One electron on the bare nuclei of C₂HNO₂ (SMILES N#CC(=O)O)

The 6 nuclei of C₂HNO₂ are fixed by this idealized Z-matrix, in bohr and degrees:
N1
C2 N1 2.2
C3 C2 2.75 N1 180
O4 C3 2.3 C2 124
O5 C3 2.55 C2 115 O4 180
H6 O5 1.85 C3 104 C2 180
One nonrelativistic electron in ℝ³ has H = −½Δ − Σ Zᵢ/rᵢ in atomic units. We enclose the deepest levels of this ion, C₂HNO₂³⁵⁺.

Bounds are rounded outwards (lower ones down, upper ones up). Percentages come from the printed numbers.

Near a nucleus Z, the other 5 attract by Φ + U₁ + U₂ + …, where the multipole Uₗ has the angular mean square (Mₗrˡ)²/(2l+1), so M₁ is the field. Its 1s level should be near e = −Z²/2 − Φ. Distances are shown rounded, but all sums use them unrounded.
N1: Φ = 6/2.2 + 6/4.95 + 8/6.52 + 8/6.46 + 1/8.08 ≈ 6.529, so e ≈ −31.029. The fields, 1.2 from C2, 0.24 from C3, 0.19 from O5, 0.19 from O4 and 1 more, combine to M₁ = 1.86; M₂ = 0.664 and M₃ = 0.273.
C2: Φ = 7/2.2 + 6/2.75 + 8/4.46 + 8/4.47 + 1/5.97 ≈ 9.112, so e ≈ −27.112. The fields, 1.4 from N1, 0.79 from C3, 0.40 from O4, 0.40 from O5 and 1 more, combine to M₁ = 0.091; M₂ = 1.07 and M₃ = 0.178.
C3: Φ = 7/4.95 + 6/2.75 + 8/2.3 + 8/2.55 + 1/3.49 ≈ 10.498, so e ≈ −28.498. The fields, 1.5 from O4, 1.2 from O5, 0.79 from C2, 0.29 from N1 and 1 more, combine to M₁ = 0.366; M₂ = 0.797 and M₃ = 0.474.
O4: Φ = 7/6.52 + 6/4.46 + 6/2.3 + 8/4.22 + 1/4.19 ≈ 7.160, so e ≈ −39.160. The fields, 1.1 from C3, 0.45 from O5, 0.30 from C2, 0.16 from N1 and 1 more, combine to M₁ = 1.94; M₂ = 0.610 and M₃ = 0.226.
O5: Φ = 7/6.46 + 6/4.47 + 6/2.55 + 8/4.22 + 1/1.85 ≈ 7.214, so e ≈ −39.214. The fields, 0.92 from C3, 0.45 from O4, 0.30 from C2, 0.29 from H6 and 1 more, combine to M₁ = 1.63; M₂ = 0.453 and M₃ = 0.195.

Cutting space into disjoint balls and their exterior, with Neumann conditions, lowers every level. For a nucleus alone in a ball of radius d, the slopes of hydrogen's regular s and p solutions at Zd give floors, in units of Z²: O (d = 1) has its first two levels above −0.501×64 and −0.159×64; N (d = 0.8) has its first two levels above −0.503×49 and −0.181×49; C (d = 0.8) has its first two levels above −0.509×36 and −0.193×36; H (d = 0.5) has no level under −3.056. In C3's ball the others attract by at most Σ Z/(distance − 0.8) ≈ 7/4.15 + 6/1.95 + 8/1.5 + 8/1.75 + 1/2.69, which rounds up to 15.1. The exterior's potential is harmonic, so it is lowest on some ball's surface. For each ball, here are that attraction, the floors under its first two levels, and the floor under the potential on its surface.
ball | others | first | second | surface
N1 | 8.7 | −33.4 | −17.6 | −17.5
C2 | 12.7 | −31.1 | −19.7 | −20.2
C3 | 15.1 | −33.5 | −22.1 | −22.6
O4 | 10.5 | −42.6 | −20.7 | −18.5
O5 | 10.6 | −42.7 | −20.8 | −18.6
H6 | 12.2 | −15.3 | – | −14.2
So at most 5 levels lie under ρ = −22.6, set by C3's surface, and the ground energy is at least −42.7, against −648 for the united atom.

With that count, Temple's lower bound lies about σ²/(−22.6 − e) under the energy of a trial function with variance σ². A plain 1s has σ² ≈ M₁²/Z² + 9M₂²/2Z⁴ + 45M₃²/Z⁶. The factor 1 + Σ Uₗ(1/(lZ²) + r/((l+1)Z)), over l ≤ L, cancels those multipoles and gains about 9M₁²/4Z⁴ + 15M₂²/2Z⁶ + 525M₃²/8Z⁸.
N1: σ² ≈ 1.86²/49 + 0.664²/534 + 0.273²/2614 ≈ 0.071, and with every remainder bounded it is at most 0.072, costing 0.072/8.43 = 0.0085. Polarizing gains 0.0032 + 2.8×10⁻⁵ + 8.5×10⁻⁷, and leaves σ² ≤ 0.0014, 0.00015, 9.9×10⁻⁵ for L = 1, 2, 3.
C2: σ² ≈ 0.091²/36 + 1.07²/288 + 0.178²/1037 ≈ 0.0042, and with every remainder bounded it is at most 0.0044, costing 0.0044/4.51 = 0.00098. Polarizing gains 1.4×10⁻⁵ + 0.00018 + 1.2×10⁻⁶, and leaves σ² ≤ 0.0042, 8.0×10⁻⁵, 4.5×10⁻⁵ for L = 1, 2, 3.
C3: σ² ≈ 0.366²/36 + 0.797²/288 + 0.474²/1037 ≈ 0.0061, and with every remainder bounded it is at most 0.0064, costing 0.0064/5.90 = 0.0011. Polarizing gains 0.00023 + 0.00010 + 8.8×10⁻⁶, and leaves σ² ≤ 0.0027, 0.00030, 3.4×10⁻⁵ for L = 1, 2, 3.
O4: σ² ≈ 1.94²/64 + 0.610²/910 + 0.226²/5825 ≈ 0.059, and with every remainder bounded it is at most 0.060, costing 0.060/16.6 = 0.0036. Polarizing gains 0.0021 + 1.1×10⁻⁵ + 2.0×10⁻⁷, and leaves σ² ≤ 0.00061, 4.9×10⁻⁵, 3.5×10⁻⁵ for L = 1, 2, 3.
O5: σ² ≈ 1.63²/64 + 0.453²/910 + 0.195²/5825 ≈ 0.042, and with every remainder bounded it is at most 0.042, costing 0.042/16.6 = 0.0025. Polarizing gains 0.0015 + 5.9×10⁻⁶ + 1.5×10⁻⁷, and leaves σ² ≤ 0.00033, 2.7×10⁻⁵, 1.8×10⁻⁵ for L = 1, 2, 3.

Lehmann's method treats the 5 functions together: if (H−λ)(H−ρ) is negative on the span of m of them, m levels lie between λ and ρ. Terms between sites are bounded by Cauchy–Schwarz. This and Ritz's upper bounds take 0.5 s of interval arithmetic. The table has each level's enclosure without polarization, its widths before rounding as L grows, and the best enclosure.
level | near | L=0 | widths at L=1, 2, 3 | best | width/Φ
1 | O5 | [−39.2167, −39.2141] | 2×10⁻⁵, 1×10⁻⁶, 9×10⁻⁷ | [−39.2155760, −39.2155749] | 2×10⁻⁵%
2 | O4 | [−39.1632, −39.1595] | 4×10⁻⁵, 3×10⁻⁶, 2×10⁻⁶ | [−39.161605, −39.161603] | 3×10⁻⁵%
3 | N1 | [−31.0377, −31.0291] | 0.0002, 2×10⁻⁵, 1×10⁻⁵ | [−31.03242, −31.03240] | 0.0003%
4 | C3 | [−28.4988, −28.4976] | 0.0004, 5×10⁻⁵, 8×10⁻⁶ | [−28.498040, −28.498031] | 9×10⁻⁵%
5 | C2 | [−27.11338, −27.11239] | 0.0009, 2×10⁻⁵, 1×10⁻⁵ | [−27.11261, −27.11259] | 0.0002%

The O levels spread over at least 0.0539, from O5 up to O4. The C levels spread over at least 1.38, from C3 up to C2. To more digits N1's e is in [−31.0291132, −31.0291131], so level 3 lies between 0.00328 and 0.00331 below it. The balls' −42.7 was 8.9% too low.